Borromean windows of AABC and its parts, in hollow wells

Particles move in the three-dimensional continuum at zero total momentum, with H = Σkᵢpᵢ² + gΣxᵢⱼ v(rᵢⱼ), p = −i∇ and v(r) = −r² exp(−r). Here k = ħ²/2m is 1 for A, 1 for B and 1/4 for C, and x is 0 for AA, 1 for AB, 0.53 for AC and 0.62 for BC. Like particles are bosons. For AAB, AAC, ABC and AABC, numbered as written, bound the critical g above which H has negative spectrum. Which can be bound while none of their parts is?

Bounds are rounded outwards (lower ones down, upper ones up), which can only narrow a proved window. The table's ratios come from the printed bounds, and are also rounded outwards.

Counting nodes at zero energy shows that p² + gv first binds at g₀ ∈ [0.21685, 0.21686]. So a pair binds at g₀(kᵢ + kⱼ)/x, which is in [0.4337, 0.4338] for AB, [0.5114, 0.5115] for AC and [0.4371, 0.4373] for BC.
If the kinetic energy T is at least Σaᵢⱼpᵢⱼ², with each pᵢⱼ conjugate to rᵢⱼ, then H ≥ 0 for g ≤ g₀ min(a/x). The naive shares (kᵢ + kⱼ)/(number of bodies − 1) drop each pair's overall motion, and Hall and Post's (kᵢ + kⱼ)(mᵢ + mⱼ)/Σm do not. Better still, take a simplex with squared edges Dᵢⱼ, put (Dⱼₗ − Dᵢₗ)/2Dᵢⱼ of each spectator's pₗ into pᵢⱼ, match T whenever pᵢ = −pⱼ and the rest vanish, and tune D until a is nearly proportional to x. Shares and their equations are exact rationals, used unrounded, and decimals of a/x are rounded down. In the other direction, a trial state has negative energy above g = ⟨T⟩/⟨−Σxv⟩.

AAB. For AB, the naive a/x = 1 gives 0.2168, and Hall and Post's 4/3 gives 0.2891. Edges D₁₂ = 38 and D₁₃ = 26 give p₁₂ = (p₁ − p₂)/2 and p₁₃ = (p₁ − p₃)/2 − (3/13)p₂. Matching needs
a₁₂ + (361/338) a₁₃ = 2
(1/4) a₁₂ + (725/676) a₁₃ = 2
so T = (4/363) p₁₂² + (676/363) (p₁₃² + p₂₃²). Now a/x ≥ 1.862, and nothing binds up to 0.4037. A Gaussian with ⟨r²⟩ ≈ (82.1, 56.1) has ⟨T⟩ ≤ 0.1498 and ⟨Σxv⟩ ≤ −0.2545, so its energy is negative from g = 0.5887.

AAC. For AC, the naive a/x = 1.179 gives 0.2556, and Hall and Post's 1.965 gives 0.4261. Edges D₁₂ = 61 and D₁₃ = 34 give p₁₂ = (p₁ − p₂)/2 and p₁₃ = (p₁ − p₃)/2 − (27/68)p₂. Matching needs
a₁₂ + (3721/2312) a₁₃ = 2
(1/4) a₁₂ + (4673/4624) a₁₃ = 5/4
so T = (29/1875) p₁₂² + (2312/1875) (p₁₃² + p₂₃²). Now a/x ≥ 2.326, and nothing binds up to 0.5043. A Gaussian with ⟨r²⟩ ≈ (101, 56.1) has ⟨T⟩ ≤ 0.09933 and ⟨Σxv⟩ ≤ −0.1349, so its energy is negative from g = 0.7364.

ABC. For AB, AC and BC, the naive a/x = (1, 1.179, 1.008) gives 0.2168, and Hall and Post's (2/3, 1.965, 1.680) gives only 0.1445. Edges D₁₂ = 47, D₁₃ = 39 and D₂₃ = 36 give p₁₂ = (p₁ − p₂)/2 − (3/94)p₃, p₁₃ = (p₁ − p₃)/2 − (11/78)p₂ and p₂₃ = (p₂ − p₃)/2 − (1/9)p₁. Matching needs
a₁₂ + 0.4109 a₁₃ + 0.3735 a₂₃ ≈ 2
0.2829 a₁₂ + a₁₃ + 0.1512 a₂₃ ≈ 1.25
0.2191 a₁₂ + 0.1289 a₁₃ + a₂₃ ≈ 1.25
so T ≈ 1.381 p₁₂² + 0.7301 p₁₃² + 0.8533 p₂₃². Now a/x ≥ (1.381, 1.377, 1.376), and nothing binds up to 0.2983. A Gaussian with ⟨r²⟩ ≈ (63.1, 53.5, 50.3) has ⟨T⟩ ≤ 0.1182 and ⟨Σxv⟩ ≤ −0.2712, so its energy is negative from g = 0.4359.

AABC. For AB, AC and BC, the naive a/x = (2/3, 0.7861, 0.6720) gives 0.1445, and Hall and Post's (4/7, 1.684, 1.440) gives only 0.1239. Edges D₁₂ = 140, D₁₃ = 103, D₁₄ = 87 and D₃₄ = 65 give p₁₂ = (p₁ − p₂)/2, p₁₃ = (p₁ − p₃)/2 − (37/206)p₂ − (11/103)p₄, p₁₄ = (p₁ − p₄)/2 − (53/174)p₂ − (19/87)p₃ and p₃₄ = (p₃ − p₄)/2 − (8/65)(p₁ + p₂). Matching needs
a₁₂ + 0.9237 a₁₃ + 1.2948 a₁₄ ≈ 2
(1/4) a₁₂ + 1.1026 a₁₃ + 0.5235 a₁₄ + 0.3882 a₃₄ ≈ 2
(1/4) a₁₂ + 0.3735 a₁₃ + 1.0382 a₁₄ + 0.1421 a₃₄ ≈ 1.25
0.3092 a₁₃ + 0.1586 a₁₄ + a₃₄ ≈ 1.25
so T ≈ 0.01970 p₁₂² + 1.230 (p₁₃² + p₂₃²) + 0.6519 (p₁₄² + p₂₄²) + 0.7662 p₃₄². Now a/x ≥ (1.230, 1.229, 1.235), and nothing binds up to 0.2665. A Gaussian with ⟨r²⟩ ≈ (87.1, 64.3, 55.1, 43.3) has ⟨T⟩ ≤ 0.1798 and ⟨Σxv⟩ ≤ −0.4593, so its energy is negative from g = 0.3915.

Sums of correlated Gaussians (their number and time in brackets) give upper bounds. A cluster also has negative spectrum once any part of it does, which gives the better upper bound 0.5115 for AAC (from AC). The last column is the critical g relative to the g at which one of the cluster's pairs first binds, so it is at most 1.
cluster | critical g ≥ | ≤, small basis | ≤, large basis | ratio
AAB | 0.4037 | 0.4349 (8, 0.2 s) | 0.4306 (32, 1.5 s) | [0.930, 0.993]
AAC | 0.5043 | 0.5131 (8, 0.2 s) | 0.5119 (32, 1.3 s) | [0.985, 1.000]
ABC | 0.2983 | 0.3602 (8, 0.1 s) | 0.3565 (32, 1.1 s) | [0.687, 0.822]
AABC | 0.2665 | 0.3311 (10, 0.4 s) | 0.3291 (48, 6.5 s) | [0.614, 0.759]
AAB is bound with no bound part for 0.4306 < g ≤ 0.4337. For AAC no window below the pair's 0.5114 is proved. ABC is bound with no bound part for 0.3565 < g ≤ 0.4337. AABC has negative spectrum before any pair does, but ABC is only excluded up to 0.2983, so which of them binds first is undecided.